Moment hierarchy for the spin-1/2 Heisenberg model on the bilayer J₁–J₂ square lattice, J = (1, 1, 1)

Spins 1/2 sit on the infinite bilayer J₁–J₂ square lattice. Its 2D cell has two sites (A1, A2), and A1(1,0) is A1 shifted by (1,0) cells. Each cell's nine bonds form three symmetry classes:
class 1, J₁ = 1: A1–A1(1,0), A1–A1(0,1), A2–A2(1,0), A2–A2(0,1) (in a layer, making separate nets)
class 2, J₂ = 1: A1–A1(1,1), A1–A1(1,−1), A2–A2(1,1), A2–A2(1,−1) (in a layer, making separate nets)
class 3, J₃ = 1: A1–A2 (rungs, making dimers)
H = Σ J Sᵢ·Sⱼ counts each bond once, with ħ = 1. Bound the ground-state energy per site, e.

Bounds and proved ranges are rounded outwards (lower ends down, upper ends up), and a tiny safety margin can shift even round values. Gaps and percentages come from the printed numbers.

Let c₁, c₂, c₃ be the means of ⟨S·S⟩ over each class. Then e = 2c₁ + 2c₂ + 0.5 c₃. Squares give a first bound. Their four-spin terms cancel by S×S = iS, and an unbonded pair is given its extreme S·S.
Let S be A1's spin, and L₁ the sum over A1(1,0), A1(−1,0), A1(0,1), A1(0,−1), L₂ the sum over A1(1,1), A1(−1,−1), A1(1,−1), A1(−1,1) and L₃ the spin of A2. For U = −3.6 S − 0.4 L₁ − 0.4 L₂ − 0.4 L₃ + iS×(0.7 L₁ + 0.9 L₂ + L₃) and V = 1.8 + S·(0.7 L₁ + 0.9 L₂ + L₃),
  0 ≤ U†·U + V² = 12.96 + 9.39 S·L₁ + 11.07 S·L₂ + 11.88 S·L₃ + 0.5275 L₁² + 1.265 L₁·L₂ + 1.37 L₁·L₃ + 0.7675 L₂² + 1.67 L₂·L₃ + 0.91 L₃².
On average S·L₁ = 4c₁, S·L₂ = 4c₂, S·L₃ = c₃, L₁² ≤ 4 + 8c₂, L₁·L₂ ≤ 2 + 8c₁, L₁·L₃ ≤ 1, L₂² ≤ 6, L₂·L₃ ≤ 1 and L₃² = 0.75, so 47.68 c₁ + 48.5 c₂ + 11.88 c₃ ≥ −25.9275.
Multiplying by 0.04195 gives e ≥ −1.08766 + R, with the remainder R = −0.00018 c₁ − 0.03458 c₂ + 0.00164 c₃ (rounded away from zero). Since c₁ ≤ 1/4, c₂ ≤ 1/4 and c₃ ≥ −3/4, R ≥ −0.00992. So e ≥ −1.0976.

Any state bounds e from above. These repeat a unit along the given cell vectors, perhaps with commuting or disjoint gates on top, so that interval arithmetic can evaluate them on the infinite lattice.
optimized unit | repeated by | e ≤
four unentangled spins | (1,0) (0,2) | −0.625 + 10⁻⁶
four spins with 18 commuting gates exp(−iθSᶻSᶻ), one a bond, in local axes | (1,0) (0,2) | −0.7797
one 16-site cluster | (2,2) (2,−2) | −0.7353
one 16-site cluster joined by four 4-site gates | (2,2) (2,−2) | −0.7804

The matrix ⟨P†Q⟩ over any list of operators is positive semidefinite in every state. A ground state averaged over symmetries keeps its energy, so entries can be equated under translations and 16 point operations, and many vanish or coincide by spin symmetries and time reversal. Optimizing over the remaining entries, or moments, is a semidefinite program, whose dual certificate is verified in interval arithmetic. The list is centred on A1, with 1 included, and reach is the sum of an operator's sites' distances from the centre, in bonds. For example, with A1, A1(1,0), A1(1,1) as sites 0 to 2, the matrix's real part, summed over components, includes
P \ Q | S₀ | S₁ | S₂ | iS₀×S₁ | iS₀×S₂
S₀ | 3/4 | c₁ | c₂ | −c₁ | −c₂
S₁ | c₁ | 3/4 | c₁ | c₁ | 0
S₂ | c₂ | c₁ | 3/4 | 0 | c₂
iS₀×S₁ | −c₁ | c₁ | 0 | 3/8 − (1/2)c₁ | (1/2)c₁
iS₀×S₂ | −c₂ | 0 | c₂ | (1/2)c₁ | 3/8 − (1/2)c₂

rung | operators added (how many) | moments | e ≥ | relative gap to −0.7804 | uncertified c₁, c₂, c₃ | seconds
1 | Sᵢ to reach 1 (10) | 8 | −1.8751 | 140% | 0.00, −0.75, −0.75 | <0.1
2 | Sᵢ to reach 2 (34) | 24 | −1.8751 | 140% | 0.00, −0.75, −0.75 | <0.1
3 | Sᵢ·Sⱼ on bonds to reach 4 (101) | 175 | −1.2389 | 59% | −0.03, −0.47, −0.47 | 0.1
4 | Sᵢ×Sⱼ on bonds to reach 3 (69) | 366 | −0.8922 | 14% | −0.04, −0.32, −0.35 | 0.3
5 | rank-2 SᵢSⱼ on bonds to reach 4 (101) | 453 | −0.8922 | 14% | −0.04, −0.32, −0.35 | 0.6
6 | products of spins two steps apart to reach 2 (144) | 1247 | −0.8634 | 11% | −0.04, −0.30, −0.35 | 3
7 | three-spin products to reach 2 (144) | 1247 | −0.8616 | 10% | −0.04, −0.30, −0.35 | 3
8 | Sᵢ to reach 5 (202); Sᵢ·Sⱼ on bonds to reach 7 (413); Sᵢ×Sⱼ on bonds to reach 4 (101) | 4111 | −0.8475 | 8.6% | −0.04, −0.30, −0.34 | 47
Rank 2 is the symmetric traceless part of the tensor product, and pairs two steps apart get all three products. Three-spin products live on connected triples, as Sᵢ(Sⱼ·Sₖ) and Sᵢ·(Sⱼ×Sₖ). The levels of a three-arm star require 2c₂ + c₃ ≥ −1.25, but rungs 1, 2 and 3 have −2.25, −2.25 and −1.41. Rung 4 has −0.99.

Starting from rung 7's −0.8616, each group of operators is either dropped or extended by one shell, and the extensions' gains were used to choose rung 8:
operators | e ≥ if dropped | next reach (how many) | moments | e ≥ if extended
Sᵢ | −0.8786 | 3 (74) | 1507 | −0.8540
Sᵢ·Sⱼ on bonds | −0.8621 | 5 (205) | 1639 | −0.8612
Sᵢ×Sⱼ on bonds | −0.8786 | 4 (101) | 1247 | −0.8614
rank-2 SᵢSⱼ on bonds | −0.8616 | 5 (205) | 2414 | −0.8616
products of spins two steps apart | −0.8817 | 3 (336) | 1957 | −0.8596
three-spin products | −0.8634 | not run | – | –
Dropping products of spins two steps apart costs most, 0.0201 or 25% of that rung's gap. Of the extensions that were run, that of Sᵢ gains most, 0.0076 or 9.4% of that rung's gap. Adding Sᵢ·Sⱼ on bonds gained 0.6362 at first, but only 0.0005 of that is lost by dropping them now.

Rung 8 raises the −1.0976 worked out above to −0.8475, with a separate certificate that isn't printed. So −0.8475 ≤ e ≤ −0.7804, which is 0.1554 to 0.2225 below the unentangled state's −0.625. Diagonalizing 20 sites with periods (3,−1) (1,3) gives an uncertified −0.6442, which the upper bound rules out for the infinite lattice. Minimizing and maximizing a mean under rung 7 and e ≤ −0.7804 bounds it too.
symmetry-averaged mean | rung 8, uncertified | best trial state | proved range
c₁ | −0.039 | −0.038 | −0.146 to 0.018
c₂ | −0.300 | −0.270 | −0.354 to −0.143
c₃ | −0.339 | −0.328 | −0.570 to −0.074
S·S on A1–A2(1,0) (2 steps) | 0.018 | not run | −0.051 to 0.097
S·S on A1–A2(1,1) (2 steps) | 0.201 | not run | ≥ 0.012
S·S on A1–A2(2,0) (3 steps) | −0.196 | not run | −0.337 to 0.074
S·S on A1–A2(2,1) (3 steps) | −0.012 | not run | not run
S·S on A1–A2(3,0) (4 steps) | 0.019 | not run | not run

At other values of J₂, rung 7 and a state with commuting gates, its repeating unit and angles chosen afresh for each row, give these bounds, beside the rung's uncertified means:
J₂ | e ≥ | e ≤ | relative gap | c₁ | c₂ | c₃ | S·S on A1–A2(1,0)
0.25 | −0.7166 | −0.6551 | 9.4% | −0.31 | 0.18 | −0.36 | 0.20
0.5 | −0.6586 | −0.5548 | 19% | −0.23 | 0.02 | −0.44 | 0.14
0.75 | −0.7225 | −0.6400 | 13% | −0.08 | −0.24 | −0.41 | 0.05
1.25 | −1.0187 | −0.9287 | 9.7% | −0.03 | −0.32 | −0.31 | 0.01
1.5 | −1.1829 | −1.0818 | 9.3% | −0.02 | −0.33 | −0.28 | 0.01
2 | −1.5209 | −1.3936 | 9.1% | −0.02 | −0.34 | −0.24 | 0.01